Nucleation of superconductivity in a film in a reversing magnetic field

The linearized Ginzburg–Landau operator H = −∂²/∂x² + (−i∂/∂y − A(x))² + V(x) acts in the continuum strip, with ∂ψ/∂x = 0 at x = 0 and ∂ψ/∂x = 0 at x = 2. The field B = A′ is 2 for 0 < x < 0.5, 1 for 0.5 < x < 1.5 and −1 for 1.5 < x < 2, and A(0) = 0. V is 0.5 for 1.5 < x < 2, and otherwise 0. Enclose E, the bottom of the spectrum.

Bounds are rounded outwards (lower ones down, upper ones up), and the least values of G and the parabolas' minima are rounded down. Gaps come from the printed numbers.

Here A = 2x, x + 0.5 and −x + 3.5 in turn. For ψ = e^(iky)f(x), the potential for f is (A − k)² + V, with lowest level E(k).

From above, take f = 15 + 2x − x² on 0 < x < 2.
x | ∫f² | ∫f′² | ∫Af² | ∫A²f²
0 to 0.5 | 57053/480 | 7/6 | 57977/960 | 136291/3360
0.5 to 1.5 | 60803/240 | 1/3 | 60803/160 | 992819/1680
1.5 to 2 | 57053/480 | 7/6 | 80059/384 | ≈368.166
The best k is ⟨A⟩ ≈ 1.3214, with energy 0.0054 + 2.0358 − 1.7461 + 0.1210 (the last from V), so E ≤ 0.417.

At k = 1.3, for any continuous F, expanding ∫(f′ + Ff)² ≥ 0 bounds E(k) by the least of G = F′ − F² + (A − 1.3)² + V.
x | F | G | least
0 to 0.25 | −0.36x | 1.33 − 5.2x + 3.8704x² | 0.271
0.25 to 0.5 | −0.14 + 0.2x | 1.8704 − 5.144x + 3.96x² | 0.288
0.5 to 0.75 | −0.18 + 0.28x | 0.8876 − 1.4992x + 0.9216x² | 0.281
0.75 to 1 | −0.18 + 0.28x | 0.8876 − 1.4992x + 0.9216x² | 0.277
1 to 1.25 | −0.14 + 0.24x | 0.8604 − 1.5328x + 0.9424x² | 0.270
1.25 to 1.5 | 0.06 + 0.08x | 0.7164 − 1.6096x + 0.9936x² | 0.256
1.5 to 1.75 | 0.84 − 0.44x | 4.1944 − 3.6608x + 0.8064x² | 0.257
1.75 to 2 | 0.56 − 0.28x | 4.7464 − 4.0864x + 0.9216x² | 0.260
The boundary terms have the right sign, as F(0) = 0 ≥ 0 and F(2) = 0 ≤ 0, so E(1.3) ≥ 0.256, against an uncertified estimate of 0.411.

A ranges from 0 to 2, and beyond those k the potential only rises. In between, E(k) − k² is a minimum of functions linear in k, so it's concave and lies above its chords. Fine step potentials bound E(k) at each node:
k | E(k) ≥ | parabola below E back to the last node (rounded) | its minimum
0 | 1.537 | – | –
1 | 0.479 | k² − 2.0580k + 1.5370 | 0.479 at 1
1.2 | 0.421 | k² − 2.4900k + 1.9690 | 0.421 at 1.2
1.4 | 0.414 | k² − 2.6350k + 2.1430 | 0.407 at 1.32
2 | 0.726 | k² − 2.8800k + 2.4860 | 0.412 at 1.44
The weakest stretch, 1.2 to 1.4, gives E ≥ 0.407.

Finite elements at k = 1.328 give E ≤ 0.41074. Adding nodes where the bound is weakest, with each E(k) bounded to five places:
nodes | weakest k | lower | gap/max abs(B) | seconds
2 | 1.20 | 0.09 | 0.16 | 0.05
4 | 1.07 | 0.4030 | 0.0039 | 0.07
7 | 1.30 | 0.41044 | 1.5e-4 | 0.1
8 | 1.33 | 0.41062 | 6.0e-5 | 0.1
With 8 nodes, the parabolas stay above the unrounded upper bound outside [1.3, 1.34], so any minimizing k lies there.

At k = 1.328, ⟨x⟩ ≈ 1.00, ⟨(A − k)²⟩ ≈ 0.280 and E″ ≈ 1.3, and the regions hold 0.23307, 0.52995 and 0.23698 of the state (uncertified).